Barta's bound for the XXZ model on a polyhedron of 16 triangles and 2 quadrilaterals

For 12 spins 1/2, H = Σ (−SᵢˣSⱼˣ − SᵢʸSⱼʸ + 2 SᵢᶻSⱼᶻ) over 28 bonds: the path 1–2–…–12, 1–4, 1–7, 2–5, 2–6, 2–7, 3–5, 4–7, 4–8, 5–8, 5–11, 6–9, 6–10, 6–11, 7–9, 8–11, 8–12, 9–12. Bound the lowest energy E with total Sᶻ = 0, and the step from E to the lowest energy with Sᶻ = 1.

Bounds are rounded outwards (lower ones down, upper ones up) unless marked “about”, and the stars' minima are rounded down. Errors and the step's range come from the printed bounds.

Every exchange element is −1/2, though the graph has odd loops, so E ≥ min Hψ/ψ for any ψ > 0 on the 924 configurations with 6 spins down. If a counts antiparallel bonds, ψ = 1 has Hψ/ψ = 14 − 1.5a. As a is at most 20 and averages 28×2×6×6/(12×11) = 168/11, −16 ≤ E ≤ −8.909.

Take ψ = tᵃ with t = 1.27. Exchanging an antiparallel bond's spins adds −½t^(the change in a) to the diagonal energy. The worst configuration at each a:
a | configurations | down spins of the worst | Hψ/ψ
20 | 8 | {1,3,6,8,9,11} | −6 − ½(4t⁻¹ + 12t⁻² + 4t⁻³) ≥ −12.272
19 | 32 | {1,3,5,6,8,9} | −5 − ½(t + 2 + 7t⁻¹ + 4t⁻² + 3t⁻³ + 2t⁻⁴) ≥ −11.748
18 | 112 | {1,3,5,6,9,11} | −4 − ½(2t² + 2t + 2 + 6t⁻¹ + 4t⁻² + 2t⁻⁴) ≥ −11.870
17 | 128 | {2,4,5,7,8,10} | −3 − ½(t³ + 4t + 4 + 3t⁻¹ + 4t⁻² + t⁻³) ≥ −11.230
16 | 130 | {1,3,7,8,9,10} | −2 − ½(t³ + 4t² + 4t + 1 + 2t⁻¹ + 2t⁻² + t⁻³ + t⁻⁴) ≥ −11.134
15 | 184 | {2,3,6,7,8,9} | −1 − ½(3t³ + 3t² + 3t + 2 + 3t⁻¹ + t⁻²) ≥ −10.889
14 | 164 | {3,4,7,8,9,10} | −½(4t³ + 6t² + 4t) ≥ −11.476
13 | 80 | {2,3,5,6,7,9} | 1 − ½(t⁵ + t⁴ + 2t³ + 4t² + 4t + 1) ≥ −10.267
12 | 48 | {2,3,6,7,9,10} | 2 − ½(2t⁵ + 4t⁴ + 2t³ + 2t² + 2t) ≥ −11.439
11 | 24 | {1,2,4,5,6,7} | 3 − ½(t⁵ + t⁴ + 5t³ + 2t² + 1 + t⁻¹) ≥ −7.581
10 | 12 | {1,2,6,7,9,10} | 4 − ½(2t⁶ + 4t⁵ + 4t⁴) ≥ −12.007
8 | 2 | {1…5,7} | 6 − ½(4t⁵ + 4t²) ≥ −3.834
So E ≥ −12.272.

For comparison, a star of d bonds with Sᶻ = m has its lowest level at −Δ/4 − ½√((d+1)²/4 + (Δ² − 1)m²) if |m| ≤ (d − 1)/2, where Δ = 2 is the zz coupling. Its polarized states, at Δd/4, lie higher. H is half the sum of the stars of 3, 5 and 6 bonds around every site, with the minima −0.5 − ½√(2² + 3×1²), −0.5 − ½√(3² + 3×2²) and −0.5 − ½√(3.5² + 3×2.5²), so E ≥ ½(−4×1.823 − 4×2.792 − 4×3.284) = −15.798.

The eigenvector certifies −10.79971 ≤ E ≤ −10.79970. Barta's and Rayleigh's bounds, each optimized, with parameters counted after symmetry and errors relative to that upper end:
  tᵃ (1 parameter): −12.237 (13%) and −10.699 (0.93%)
  a factor per bond (5 parameters): −11.596 (7.4%) and −10.762 (0.35%)
  + pairs at distance 2 (12 parameters, 0.1 s): −11.264 (4.3%) and −10.788 (0.11%)
  + all pairs (12 parameters): −11.264 (4.3%) and −10.788 (0.11%)
Rayleigh's best t is about 1.357, and at its unrounded value Barta's bound is about −18.2.

With 5 spins down, such functions give [−10.733, −10.303]. So by them alone the step lies between −10.733 + 10.788 = 0.055 and −10.303 + 11.264 = 0.961. That sector's eigenvector certifies [−10.31882, −10.31881], and the two eigenvectors narrow the difference to [0.48088, 0.4809].